Consistent marginals for the spin-3/2 Heisenberg chain with a field along x

Each site n ∈ ℤ has a spin Sₙ of length 3/2 (ħ = 1), and

H = Σₙ [Sₙ·Sₙ₊₁ − 1.5 Sˣₙ].

Bound the ground-state energy per site, e, by requiring a cluster's density matrix to look translation invariant.

Gaps and percentages come from the printed, rounded numbers, unless stated otherwise.

On S₁S₂S₃, sharing each term equally among its copies gives

K = (1/2) (S₁·S₂ + S₂·S₃) − (1/2) (Sˣ₁ + Sˣ₂ + Sˣ₃),

whose translates add up to H. The lowest of the 64 levels of K is −3.75. So e ≥ −3.75 (bounds are verified and rounded outwards). Averaged over translations, the true state has the same reduced density matrix (marginal) on S₁S₂ and S₂S₃, and minimizing ⟨K⟩ under that condition raises the bound to −3.166. To see what matters, each row below requires one more operator to have the same mean on all its copies in the cluster. Each was picked for its gain and simplicity, from up to 13 tried at that step. Any last rows that gained almost nothing are left out.

operator | copies' means in the previous optimal density matrix | e ≥ | part of the full gain so far
Sˣₙ | 1.20, −0.90, 1.20 | −3.221 | 91%
(Sˣₙ)² | 0.81, 1.07, 0.81 | −3.199 | 94%

The multipliers of these conditions add terms that cancel between translates. Rounded, they give the certificate

K′ = 0.5 S₁·S₂ + 0.5 S₂·S₃ − 0.3 Sˣ₁ − 0.9 Sˣ₂ − 0.3 Sˣ₃ − 0.05 (Sˣ₁)² + 0.1 (Sˣ₂)² − 0.05 (Sˣ₃)².

The lowest of the 64 levels of K′ is −3.2330. So e ≥ −3.233. The last row's −3.199 uses the multipliers before rounding, and the full −3.166 uses all the conditions, in separate certificates.

On S₁…S₄, equal shares give −3.277, and equal marginals on S₁S₂S₃ and S₂S₃S₄ give −3.12501.

operator | copies' means in the previous optimal density matrix | e ≥ | part of the full gain so far | lost if only this row is dropped (from unrounded values)
Sˣₙ(Sˣₙ₊₁)² | 0.54, 0.01, −0.64 | −3.183 | 62% | 2%
Sₙ·Sₙ₊₁ | −2.98, −2.41, −3.03 | −3.146 | 86% | 27%
Sˣₙ | 0.36, 0.21, 0.22, 0.37 | −3.133 | 95% | 11%
(Sˣₙ)² | 0.87, 0.97, 0.96, 0.86 | −3.127 | 99% | 4%

Rounded, the multipliers of these conditions give

K″ = 0.3 S₁·S₂ + 0.48 S₂·S₃ + 0.22 S₃·S₄ − 0.26 Sˣ₁ − 0.58 Sˣ₂ − 0.46 Sˣ₃ − 0.2 Sˣ₄ + 0.06 Sˣ₁(Sˣ₂)² + 0.02 Sˣ₂(Sˣ₃)² − 0.08 Sˣ₃(Sˣ₄)² − 0.04 (Sˣ₁)² + 0.06 (Sˣ₂)² + 0.04 (Sˣ₃)² − 0.06 (Sˣ₄)².

The lowest of the 256 levels of K″ is −3.1286. So e ≥ −3.129. The last row's −3.127 uses the multipliers before rounding, and the full −3.12501 uses all the conditions, in separate certificates.

Matrix-product states of bond dimension χ give e ≤ −2.940 (χ = 2), −2.994 (χ = 4), −3.006 (χ = 8) and −3.008 (χ = 16 to 32). The best product state found has −2.531, so the correlation energy is about 0.477. The table's three lower bounds impose no condition, equal means for the terms of H, and equal marginals. The gap from the third to −3.008 is given relative to the correlation energy.

cluster | states | no condition | terms of H | marginals | gap | time
S₁S₂ | 16 | −3.75 | −3.75 | −3.75 | 156% | 0.01 s
S₁S₂S₃ | 64 | −3.75 | −3.221 | −3.166 | 33% | 0.04 s
S₁…S₄ | 256 | −3.277 | −3.156 | −3.12501 | 25% | 4 s

Hence −3.12501 ≤ e ≤ −3.008. The lower bound comes from the marginals on S₁…S₄, by a separate certificate that is not printed. On S₁…S₄, operators outside H close 21% of the gap left at −3.156.

uncertified mean | optimum on 3 spins | on 4 | trial state
Sₙ·Sₙ₊₁ | −2.726 | −2.750 | −2.594
Sˣₙ | 0.293 | 0.250 | 0.277
(Sˣₙ)² | 0.936 | 0.950 | 0.974

The optimum has entropy 1.38 bits on S₁S₂S₃ but 2.07 on S₁S₂, a drop that no translation-invariant state can have. On S₁…S₄ the drop is 1.9 bits.

With coefficient g on O = Sˣₙ, equal marginals within S₁S₂S₃ and freshly optimized trial states with χ ≤ 16 give:

g | e ≥ | e ≤ | product state | gap | ⟨O⟩ at the optimum | in the trial state
−0.375 | −3.006 | −2.834 | −2.268 | 30% | 0.032 | 0.043
−0.75 | −3.027 | −2.862 | −2.320 | 30% | 0.084 | 0.113
−1.5 | −3.166 | −3.008 | −2.531 | 33% | 0.293 | 0.277
−2.25 | −3.463 | −3.280 | −2.883 | 46% | 0.500 | 0.452
−3 | −3.847 | −3.687 | −3.375 | 51% | 0.584 | 0.635